Half molecule, half atom: a lower bound for masses 1, 0.8 and 1 and charges −1, −1 and 1

In the 3D continuum (ħ = 1), three particles with masses 1, 0.8 and 1 and charges −1, −1 and 1 have
H = p₁²/2 + 5p₂²/8 + p₃²/2 + 1/r₁₂ − 1/r₁₃ − 1/r₂₃.
E is the bottom of the spectrum at zero total momentum, with no exchange symmetry imposed.

Final and intermediate bounds are rounded outwards (lower ones down, upper ones up), with their coefficients and those of P rounded in the safe direction. Gaps come from the printed bounds.

1. The split. H is the sum of a molecule with 1 and 2 fixed and an atom with 3 fixed, so E is at least the sum of their lowest energies:
H′ = p₃²/2 + 0.5(1.05/r₁₂ − 1/r₁₃ − 1/r₂₃),
H″ = p₁²/2 + 5p₂²/8 + 0.475/r₁₂ − 1/(2r₁₃) − 1/(2r₂₃).
By scaling, H′ is at least 0.5² times the least value of ε + 1.05/R, where ε is the lowest level of h = −∇²/2 − 1/r₁ − 1/r₂ with centres R apart.

2. The molecule at a few distances. Put ξ = (r₁ + r₂)/R, η = (r₂ − r₁)/R, x = η² and ψ = (ξ + c)^σ·e^(−pξ)P(x), with σ = 2R/(2p) − 1. Then hψ/ψ + 2p²/R² = (GP/P − f)/(2r₁r₂), where y = 1/(ξ + c),
f = σ[2pc + σ + 1 − 2(p(c² − 1) + cσ)y + (σ − 1)(c² − 1)y²] and GP = (1 − x)(p²P − 2P′ − 4xP″) + 4xP′.
By Barta's inequality, P > 0 and GP ≥ P·max f prove that h is at least −2p²/R². P comes from the power series, and a polynomial is nonnegative on [0, 1] if its coefficients' running sums are.
R = 1.6, p = 1.25: σ = 3.2/2.5 − 1 = 0.28, and c = 0.9 gives f ≤ 0.989 − 0.008y + 0.039y² ≤ 0.996 for 0 < y ≤ 1/1.9. P = 1 + 0.283x + 0.024x² has GP − 0.996P = 0.0005 + 0.0078195x + 0.0514085x² − 0.0375x³ ≥ 0. So R²ε ≥ −3.125.
R = 3.4, p = 2.25: σ = 6.8/4.5 − 1 ≈ 0.51111, and c = 0.9 gives f ≤ 2.843 − 0.033y + 0.048y² ≤ 2.843 for 0 < y ≤ 1/1.9. P = 1 + 1.1x + 0.33x² has GP − 2.843P = 0.0195 + 0.01895x + 1.763685x² − 1.670625x³ ≥ 0. So R²ε ≥ −10.125.
R = 9.9, p = 5.46: σ = 19.8/10.92 − 1 ≈ 0.81319, and c = 0.93 gives f ≤ 9.733 − 0.030y + 0.021y² ≤ 9.733 for 0 < y ≤ 1/1.93. P = 1 + 10x + 19.2x² + 15.7x³ + 7.2x⁴ + 2.16x⁵ has GP − 9.733P = 0.0786 + 0.5744x + 0.39312x² − 0.9487x³ + 0.5238x⁴ + 66.326256x⁵ − 64.393056x⁶ ≥ 0. So R²ε ≥ −59.6232.

3. Between them. R²ε is concave, since in units of R the operator R²h is linear in R. So it lies above its chords, and for U = ε + 1.05/R:
R ≤ 0.75: the united atom gives R²ε ≥ −2R², and U ≥ −0.6.
0.75 to 1.6: R²ε ≥ 0.639 − 2.353R, so U ≥ 0.639/R² − 1.303/R ≥ −0.665, with the minimum at R ≈ 0.981.
1.6 to 3.4: R²ε ≥ 3.097 − 3.889R, so U ≥ 3.097/R² − 2.839/R ≥ −0.651, with the minimum at R ≈ 2.18.
3.4 to 9.9: R²ε ≥ 15.769 − 7.616R, so U ≥ 15.769/R² − 6.566/R ≥ −0.684, with the minimum at R ≈ 4.80.
R ≥ 9.9: ε rises with R (Lieb and Simon), so U ≥ −59.6232/9.9² ≥ −0.609.
So H′ ≥ −0.5²·0.684 = −0.171.

4. The atom. Without 0.475/r₁₂ the ground state is exp(−r₁₃/2 − 0.4r₂₃), at −1/8 − 0.1 = −0.225, and the next level is 0.075 higher. The bare ground state has ⟨r₁₂⟩ = 3 + 3/0.8 − (3·(1/2)² + 7·(1/2)·0.4 + 3·0.4²)/(2·0.9³) ≤ 4.947, so by Cauchy–Schwarz 0.475/r₁₂ is at least 0.475/4.947 times its projector. That lifts this one state and leaves the next level where it is.
H″ ≥ −0.225 + min(0.475/4.947, 0.075) = −0.15. Together, E ≥ −0.171 − 0.15 = −0.321.

5. Bazley's bound on the whole of H. With p₃² dropped, the bare state exp(−r₁₃ − 0.8r₂₃) has ⟨r₁₂⟩ ≤ 2.474, and the same projection gives E ≥ −0.9 + min(1/2.474, 0.3) = −0.6.

6. A trial state. Any state's mean energy bounds E from above. Put r₁₂ = x + y, r₁₃ = x + z, r₂₃ = y + z, with volume r₁₂r₁₃r₂₃ dx dy dz. For the weight exp(−αx − βy − γz), let Π = αβγ. In units of 1/Π³, the overlap (the integral of 1) is 2(α + β + γ)(αβ + αγ + βγ) − 4Π, and the integral of 1/r₁₂ is 2α²β² + (α + β + γ)Π. By parts, ψ = e^(−F) has ⟨p²⟩ = ⟨∇²F⟩/2. Take ψ = exp(−11r₁₃/2 − r₂₃/2).
ψ² has (α, β, γ) = (11, 1, 12), Π = 132 and overlap 2·24·155 − 4·132 = 6912. 1/r₁₂ gives 2·11² + 3168 = 3410, 1/r₁₃ gives 2·132² + 3168 = 38016 and 1/r₂₃ gives 2·12² + 3168 = 3456.
Then p₁² gives (11/2)·38016 = 209088, p₂² gives (1/2)·3456 = 1728 and p₃² gives (11/2)·38016 + (1/2)·3456 = 210816. The kinetic energy is (1/2)·209088 + (5/8)·1728 + (1/2)·210816 = 211032 and the net attraction is −3410 + 38016 + 3456 = 38062.
Multiplying the exponents by λ gives ⟨H⟩ ≤ 30.532λ² − 5.5066λ. At λ ≈ 0.09018, E ≤ −5.5066²/(4·30.532) ≤ −0.2482. That fails to prove binding: an atom with the other particle far away does better, E ≤ −1/4 = −0.25.

Result: −0.321 ≤ E ≤ −0.25. Relative to the separate atom's binding, 0.25, the gaps are 28.4% (molecule plus atom) and 140% (Bazley).

Second case. Three particles with masses 1, 0.8 and 1 and charges −1, −1 and 5/4 have
H = p₁²/2 + 5p₂²/8 + p₃²/2 + 1/r₁₂ − 5/(4r₁₃) − 5/(4r₂₃).

1. The split.
H′ = p₃²/2 + 0.6(1/r₁₂ − 1/r₁₃ − 1/r₂₃),
H″ = p₁²/2 + 5p₂²/8 + 0.4/r₁₂ − 0.65/r₁₃ − 0.65/r₂₃.
By scaling, H′ is at least 0.6² times the least value of ε + 1/R, where ε is the lowest level of h = −∇²/2 − 1/r₁ − 1/r₂ with centres R apart.

2. The molecule at a few distances.
R = 0.99, p = 0.849: σ = 1.98/1.698 − 1 ≈ 0.16608, and c = 0.925 gives f ≤ 0.4546 − 0.0103y + 0.0200y² ≤ 0.4547 for 0 < y ≤ 1/1.925. P = 1 + 0.13x has GP − 0.4547P = 0.006101 + 0.09379213x − 0.09370413x² ≥ 0. So R²ε ≥ −1.441602.
R = 1.8, p = 1.37: σ = 3.6/2.74 − 1 ≈ 0.31387, and c = 0.9 gives f ≤ 1.187 − 0.013y + 0.041y² ≤ 1.192 for 0 < y ≤ 1/1.9. P = 1 + 0.3424x + 0.0343x² has GP − 1.192P = 0.0001 + 0.00040976x + 0.06684151x² − 0.06437767x³ ≥ 0. So R²ε ≥ −3.7538.
R = 2.8, p = 1.93: σ = 5.6/3.86 − 1 ≈ 0.45078, and c = 0.9 gives f ≤ 2.220 − 0.035y + 0.048y² ≤ 2.22 for 0 < y ≤ 1/1.9. P = 1 + 0.752x + 0.159x² has GP − 2.22P = 0.0009 + 0.0107848x + 0.6181543x² − 0.5922591x³ ≥ 0. So R²ε ≥ −7.4498.
R = 4.9, p = 2.98: σ = 9.8/5.96 − 1 ≈ 0.64430, and c = 0.9 gives f ≤ 4.516 − 0.017y + 0.044y² ≤ 4.520 for 0 < y ≤ 1/1.9. P = 1 + 2.18x + 1.14x² + 0.28x³ has GP − 4.520P = 0.0004 + 0.025272x + 0.011584x² + 2.857256x³ − 2.486512x⁴ ≥ 0. So R²ε ≥ −17.7608.
R = 9.2, p = 5.1: σ = 18.4/10.2 − 1 ≈ 0.80392, and c = 0.925 gives f ≤ 9.036 − 0.011y + 0.023y² ≤ 9.037 for 0 < y ≤ 1/1.925. P = 1 + 8.48x + 14x² + 9.92x³ + 3.94x⁴ + 1.03x⁵ has GP − 9.037P = 0.013 + 0.80104x − 0.5428x² + 0.23216x³ − 0.16558x⁴ + 28.30279x⁵ − 26.7903x⁶ ≥ 0. So R²ε ≥ −52.02.

3. Between them. R²ε is concave, since in units of R the operator R²h is linear in R. So it lies above its chords, and for U = ε + 1/R:
R ≤ 0.73: the united atom gives R²ε ≥ −2R², and U ≥ −0.631.
0.73 to 0.99: R²ε ≥ −0.011 − 1.446R, so U ≥ −0.011/R² − 0.446/R ≥ −0.632, with the minimum at R = 0.73.
0.99 to 1.8: R²ε ≥ 1.384 − 2.855R, so U ≥ 1.384/R² − 1.855/R ≥ −0.622, with the minimum at R ≈ 1.49.
1.8 to 2.8: R²ε ≥ 2.899 − 3.696R, so U ≥ 2.899/R² − 2.696/R ≥ −0.627, with the minimum at R ≈ 2.15.
2.8 to 4.9: R²ε ≥ 6.298 − 4.91R, so U ≥ 6.298/R² − 3.91/R ≥ −0.607, with the minimum at R ≈ 3.22.
4.9 to 9.2: R²ε ≥ 21.282 − 7.968R, so U ≥ 21.282/R² − 6.968/R ≥ −0.571, with the minimum at R ≈ 6.11.
R ≥ 9.2: ε rises with R (Lieb and Simon), so U ≥ −52.02/9.2² ≥ −0.615.
So H′ ≥ −0.6²·0.632 ≥ −0.2276.

4. The atom. Without 0.4/r₁₂ the ground state is exp(−0.65r₁₃ − 0.52r₂₃), at −0.21125 − 0.169 = −0.38025, and the next level is 0.12675 higher. The bare ground state has ⟨r₁₂⟩ = 3/1.3 + 3/1.04 − (3·0.65² + 7·0.65·0.52 + 3·0.52²)/(2·1.17³) ≤ 3.805, so by Cauchy–Schwarz 0.4/r₁₂ is at least 0.4/3.805 times its projector.
H″ ≥ −0.38025 + min(0.4/3.805, 0.12675) ≥ −0.2752. Together, E ≥ −0.2276 − 0.2752 = −0.5028.

5. Bazley's bound on the whole of H. With p₃² dropped, the bare state exp(−5r₁₃/4 − r₂₃) has ⟨r₁₂⟩ ≤ 1.979, and the same projection gives E ≥ −45/32 + min(1/1.979, 15/32) = −0.9375.

6. A trial state. Take ψ = exp(−r₁₃ − r₂₃/2).
ψ² has (α, β, γ) = (2, 1, 3), Π = 6 and overlap 2·6·11 − 4·6 = 108. 1/r₁₂ gives 2·2² + 36 = 44, 1/r₁₃ gives 2·6² + 36 = 108 and 1/r₂₃ gives 2·3² + 36 = 54.
Then p₁² gives 108, p₂² gives (1/2)·54 = 27 and p₃² gives 108 + (1/2)·54 = 135. The kinetic energy is (1/2)·108 + (5/8)·27 + (1/2)·135 = 1107/8 and the net attraction is −44 + (5/4)·108 + (5/4)·54 = 317/2.
Multiplying the exponents by λ gives ⟨H⟩ ≤ 1.2813λ² − 1.4675λ. At λ ≈ 0.5727, E ≤ −1.4675²/(4·1.2813) ≤ −0.4201.

Result: −0.5028 ≤ E ≤ −0.4201. Relative to the trial state's total binding, 0.4201, the gaps are 19.7% (molecule plus atom) and 123% (Bazley). A large basis gives −0.4417 (uncertified), 0.0611 above the lower bound and 0.0216 below the upper.